The 0–0 Franck–Condon factor for ³²S⁷⁹Br → ³²S⁷⁹Br⁺

In the photoionization of ³²S⁷⁹Br, each electronic state has a vibrational Hamiltonian H = −B d²/dρ² + V on ρ = r/rₑ > 0, where r is the bond length and z = 1 − 1/ρ. In cm⁻¹, for the reduced mass 22.754 u, without rotation or electron spin:

³²S⁷⁹Br (²Π): rₑ = 2.148 Å, B = 0.1606, V = 317600z² − 435000z³ − 407000z⁴ − 1317000z⁵ + 23000000z⁶, fitted to CCSD(T)/def2-TZVPP energies from 1.95 to 2.46 Å.
³²S⁷⁹Br⁺ (³Σ⁻): rₑ = 2.048 Å, B = 0.1766, V = 409700z² − 559000z³ − 492000z⁴ − 1255000z⁵ + 29000000z⁶, fitted to CCSD(T)/def2-TZVPP energies from 1.86 to 2.33 Å.

Outside those ranges each V is only made to keep a single well. These rounded numbers define the problem. Use energy bounds to enclose q, the squared overlap in r of the two exact ground states. All claims are about this model, not about experiment.

Bounds, including any figure marked "at least", are rounded outwards (lower ones down, upper ones up), with Eckart's ε − L and α rounded up, and β − L down. Percentages, ratios and ⟨V⟩ (as ε less the kinetic energy) come from the printed numbers, but ε − L for several functions does not.

If a trial state has energy ε, and L ≤ E₀ and ε < β ≤ E₁, then Eckart's inequality limits its angle α from the ground state: sin²α ≤ (ε − L)/(β − L), in radians. A better L is Temple's, ε − σ²/(β − ε), where σ² is the energy variance. Kratzer's potential D(z − η)² supplies a first L, and β, through its levels D(1 − η)²(1 − g/n²), with g = D/B and n = v + ½ + √(g + ¼).

For ³²S⁷⁹Br, V ≥ 241250(z − 0.0003)² − 0.09 (g = 1502200) gives L = 196.5, and V ≥ 242000(z − 0.0008)² − 1 gives β = 588.4. The state ρ^1404.03 exp(−1402ρ) has kinetic energy 0.1606·1402²/2807.06 = 112.458 and ⟨V⟩ ≈ 112.888, so ε ≤ 225.346. Then sin²α ≤ 28.9/391.9, and α ≤ 0.276. Its energy variance is 52.35, so Temple's bound is L = 225.201, which gives sin²α ≤ 0.145/363.1 and α ≤ 0.0200. On a grid, uncertified, α = 0.0054.

For ³²S⁷⁹Br⁺, V ≥ 314500z² (g = 1780900) gives L = 235.5, and V ≥ 317000(z − 0.0008)² − 1 gives β = 706.5. The state ρ^1521.03 exp(−1519ρ) has kinetic energy 0.1766·1519²/3041.06 = 133.993 and ⟨V⟩ ≈ 134.454, so ε ≤ 268.447. Then sin²α ≤ 33.0/471.0, and α ≤ 0.268. Its energy variance is 67.53, so Temple's bound is L = 268.291, which gives sin²α ≤ 0.156/438.2 and α ≤ 0.0189. On a grid, uncertified, α = 0.0051.

In r the trial states decay as exp(−652.70019r) and exp(−741.69922r), and peak at 2.1511 and 2.0507 Å. With I(n, k) = Γ(n)/kⁿ their overlap is

I(2926.06, 1394.39941)/√(I(2809.06, 1305.40038)·I(3043.06, 1483.39844)) ≈ 0.43406 ≈ cos 1.12180.

Angles between states obey the triangle inequality, so with Temple's bounds the exact states are 1.12180 ± 0.0389 apart, and 0.158 ≤ q ≤ 0.220. The table's later rows mix in neighbouring powers of ρ, equally on both sides, and θ is the angle between the two trial states.

functions | L from | ε − L of ³²S⁷⁹Br | α of ³²S⁷⁹Br | ε − L of ³²S⁷⁹Br⁺ | α of ³²S⁷⁹Br⁺ | θ | q | width/0.188823 | time
1 | Kratzer | 28.9 | 0.276 | 33.0 | 0.268 | 1.1218 | [0.00, 0.71] | 376% | –
1 | Temple | 0.145 | 0.0200 | 0.156 | 0.0189 | 1.12180 | [0.158, 0.220] | 33% | 5 ms
3 | Temple | 0.145 | 0.0200 | 0.155 | 0.0189 | 1.12187 | [0.158, 0.220] | 33% | 10 ms
5 | Temple | 6.39×10⁻⁵ | 0.000420 | 6.15×10⁻⁵ | 0.000375 | 1.1212981 | [0.1881, 0.1895] | 0.74% | 10 ms
7 | Temple | 1.55×10⁻⁶ | 6.54×10⁻⁵ | 1.34×10⁻⁶ | 5.54×10⁻⁵ | 1.1212869 | [0.18871, 0.18891] | 0.11% | 20 ms
9 | Temple | 2.03×10⁻⁸ | 7.48×10⁻⁶ | 1.85×10⁻⁸ | 6.50×10⁻⁶ | 1.12128628 | [0.188800, 0.188823] | 0.012% | 30 ms

Three functions gain almost nothing over one. From 1 to 9 functions the sum of Temple's two gaps shrinks 7800000-fold, but that of the angles, which go as their square roots, only 2800-fold. In the last row ³²S⁷⁹Br contributes 54% of the total. Harmonic states exp(−a(r − rₑ)²/2), with a₁ = 304.789 and a₂ = 363.143 Å⁻² and centres 0.1 Å apart, would give q = [2√(a₁a₂)/(a₁ + a₂)]·exp(−0.1²a₁a₂/(a₁ + a₂)) ≈ 0.18997, too high by at least 0.0011. In the Franck–Condon approximation, at least 81.1% of the transitions leave ³²S⁷⁹Br⁺ vibrationally excited. The nine functions put the zero-point energies in [225.30684, 225.30685] and [268.40407, 268.40408], so it changes by an amount in [43.09722, 43.09724] cm⁻¹.

Gaps and ratios use the printed bounds unless stated. Intermediate decimals and uncertified values are each rounded from full precision.